The order of the levels of a sum of two powers

In the continuum in three dimensions, H = −∇² + V(r) (ħ = 1, mass ½), with V(r) = r − 1/√r. A level's label starts with its number of radial nodes plus one. In what order do the lowest levels come, and how short a proof does each step have?

Bounds are rounded outwards (lower ones down, upper ones up), and each staircase's heights away from the curve that it bounds, sometimes with an extra margin. Gaps between levels come from the printed numbers.

At a fixed energy ε, w = √r times the radial function obeys w″ = Qw in the variable ln r, with Q = (ℓ + ½)² + r²(V − ε). By Sturm's theorem its zeros count the sector's levels below ε, and raising Q can only remove zeros. So a staircase above Q can prove that one level is below ε, and a staircase below Q that the next is above. The table lists consecutive levels from a validated integration, with the running number of states, not counting spin. It then gives the uncertified kinetic energy, the gap to the next level, between the middles of their intervals and relative to the lower one's kinetic energy, a separating ε, and the fewest steps found for the two staircases, with at most 60 each and round radii.

level | E between | states | ⟨T⟩ | gap | ε | steps
1s | 1.4378 and 1.4379 | 1 | 0.941 | 129% | 2.3 | 5 + 4
1p | 2.649 and 2.650 | 4 | 1.24 | 59% | 3 | 9 + 11
2s | 3.378 and 3.379 | 5 | 1.48 | 17% | 3.55 | 36 + 22
1d | 3.627 and 3.628 | 10 | 1.52 | 42% | 3.9 | 10 + 10
2p | 4.267 and 4.268 | 13 | 1.73 | 13% | 4.42 | 31 + 23
1f | 4.487 and 4.488 | 20 | 1.78 | 23% | 4.61 | 17 + 24
3s | 4.899 and 4.900 | 21 | 1.95 | 8.7% | – | none found
2d | 5.069 and 5.070 | 26 | 1.97 | 10% | 5.21 | 29 + 23
1g | 5.271 and 5.272 | 35 | 2.02 | – | – | –

Three of these pairs of staircases are written out below. On a step of height ±k², let a be k times its length in ln r. Then y = w′/w becomes k(y + k tanh a)/(k + y tanh a) for +k², and k(y − k tan a)/(k + y tan a) for −k². A finite first step starts w at y = k, and the last step adds a zero if it's entered with y < −k. A wall is an infinitely high step, which starts w at zero or ends the count. Each row gives the radius where a step ends, its height (proved in interval arithmetic), a, the new y and the zeros so far. The proof itself uses unrounded a and y.

For 1p < 3, Q = 2.25 − r^(3/2) − 3r² + r³, and a staircase above Q must give at least one zero:
r | height | a | y | zeros
0.8 | 2.26 | – | 1.503 | 0
1.15 | 0.13 | 0.1308 | 1.005 | 0
1.5 | −1.42 | 0.3166 | 0.4815 | 0
1.85 | −2.96 | 0.3608 | −0.1516 | 0
2.75 | −4.2 | 0.8124 | −2.511 | 0
3.2 | −1.42 | 0.1806 | −4.435 | 0
3.8 | 6.4 | 0.4348 | −12.03 | 0
5.1 | 45.36 | 1.982 | 7.707 | 1
∞ | wall | – | – | 1

For 2s > 3, Q = 0.25 − r^(3/2) − 3r² + r³, and a staircase below Q must give at most one zero:
r | height | a | y | zeros
0.14 | 0.14 | – | 0.3742 | 0
0.27 | −0.09 | 0.1970 | 0.2516 | 0
0.4 | −0.42 | 0.2547 | 0.07528 | 0
0.53 | −0.83 | 0.2564 | −0.1601 | 0
0.69 | −1.43 | 0.3155 | −0.5755 | 0
0.88 | −2.22 | 0.3624 | −1.336 | 0
1.15 | −3.44 | 0.4963 | −3.838 | 0
3.2 | −6.95 | 2.698 | −1.528 | 1
3.7 | −3.43 | 0.2689 | −2.638 | 1
4.5 | 2.71 | 0.3222 | −4.243 | 1
∞ | 21.07 | – | k ≈ 4.590 | 1

For 1d < 3.9, Q = 6.25 − r^(3/2) − 3.9r² + r³, and a staircase above Q must give at least one zero:
r | height | a | y | zeros
1.1 | 6.26 | – | 2.502 | 0
1.5 | 1.71 | 0.4056 | 1.731 | 0
1.8 | −0.98 | 0.1805 | 1.175 | 0
2.1 | −2.96 | 0.2652 | 0.5972 | 0
2.45 | −4.73 | 0.3353 | −0.1465 | 0
3.3 | −6.27 | 0.7458 | −2.600 | 0
3.8 | −2.6 | 0.2275 | −4.744 | 0
4.4 | 6.71 | 0.3798 | −11.32 | 0
5.9 | 61.54 | 2.301 | 8.763 | 1
∞ | wall | – | – | 1

For 2p > 3.9, Q = 2.25 − r^(3/2) − 3.9r² + r³, and a staircase below Q must give at most one zero:
r | height | a | y | zeros
0.53 | 0.9 | – | 0.9487 | 0
0.79 | −0.4 | 0.2524 | 0.5664 | 0
1 | −1.7 | 0.3073 | 0.1341 | 0
1.25 | −3.3 | 0.4054 | −0.6257 | 0
1.5 | −5 | 0.4077 | −1.810 | 0
1.8 | −7 | 0.4824 | −4.979 | 0
3.9 | −11.2 | 2.588 | −1.515 | 1
4.5 | −5.5 | 0.3356 | −3.011 | 1
5.2 | 4.8 | 0.3168 | −4.043 | 1
∞ | 25.5 | – | k ≈ 5.050 | 1

For 1f < 4.61, Q = 12.25 − r^(3/2) − 4.61r² + r³, and a staircase above Q must give at least one zero:
r | height | a | y | zeros
1.25 | 12.26 | – | 3.501 | 0
1.6 | 5.61 | 0.5847 | 2.671 | 0
1.85 | 2.53 | 0.2309 | 2.195 | 0
2.1 | 0.29 | 0.06826 | 1.747 | 0
2.3 | −1.86 | 0.1241 | 1.359 | 0
2.5 | −3.45 | 0.1549 | 0.9598 | 0
2.7 | −4.89 | 0.1702 | 0.5395 | 0
2.95 | −6.11 | 0.2189 | −0.009869 | 0
3.7 | −7.26 | 0.6104 | −1.899 | 0
4 | −5.5 | 0.1828 | −2.744 | 0
4.3 | −2.39 | 0.1118 | −3.644 | 0
4.6 | 2.18 | 0.09958 | −4.631 | 0
4.9 | 8.37 | 0.1828 | −5.781 | 0
5.3 | 19.44 | 0.3460 | −7.654 | 0
5.9 | 42.83 | 0.7019 | −12.65 | 0
7.3 | 135.88 | 2.482 | 16.45 | 1
∞ | wall | – | – | 1

For 3s > 4.61, Q = 0.25 − r^(3/2) − 4.61r² + r³, and a staircase below Q must give at most two zeros:
r | height | a | y | zeros
0.075 | 0.2 | – | 0.4472 | 0
0.14 | 0.1 | 0.1974 | 0.3989 | 0
0.225 | −0.1 | 0.1500 | 0.2949 | 0
0.29 | −0.3 | 0.1390 | 0.2030 | 0
0.38 | −0.6 | 0.2094 | 0.03635 | 0
0.45 | −0.9 | 0.1604 | −0.1164 | 0
0.51 | −1.2 | 0.1371 | −0.2715 | 0
0.57 | −1.5 | 0.1362 | −0.4532 | 0
0.67 | −2.1 | 0.2342 | −0.8634 | 0
0.78 | −2.8 | 0.2544 | −1.500 | 0
0.91 | −3.7 | 0.2965 | −2.740 | 0
1.1 | −5.2 | 0.4324 | −8.514 | 0
1.75 | −10.9 | 1.533 | 1.426 | 1
1.95 | −12.6 | 0.3841 | −0.007288 | 1
2.2 | −14.7 | 0.4625 | −1.921 | 1
2.5 | −16.9 | 0.5255 | −5.904 | 1
4 | −20.1 | 2.107 | 0.5091 | 2
4.3 | −17.6 | 0.3034 | −0.7748 | 2
4.6 | −14.5 | 0.2568 | −1.875 | 2
4.9 | −9.9 | 0.1988 | −2.851 | 2
5.2 | −3.7 | 0.1143 | −3.702 | 2
5.7 | 4.3 | 0.1904 | −4.986 | 2
6.5 | 22 | 0.6160 | −5.789 | 2
∞ | 63.5 | – | k ≈ 7.969 | 2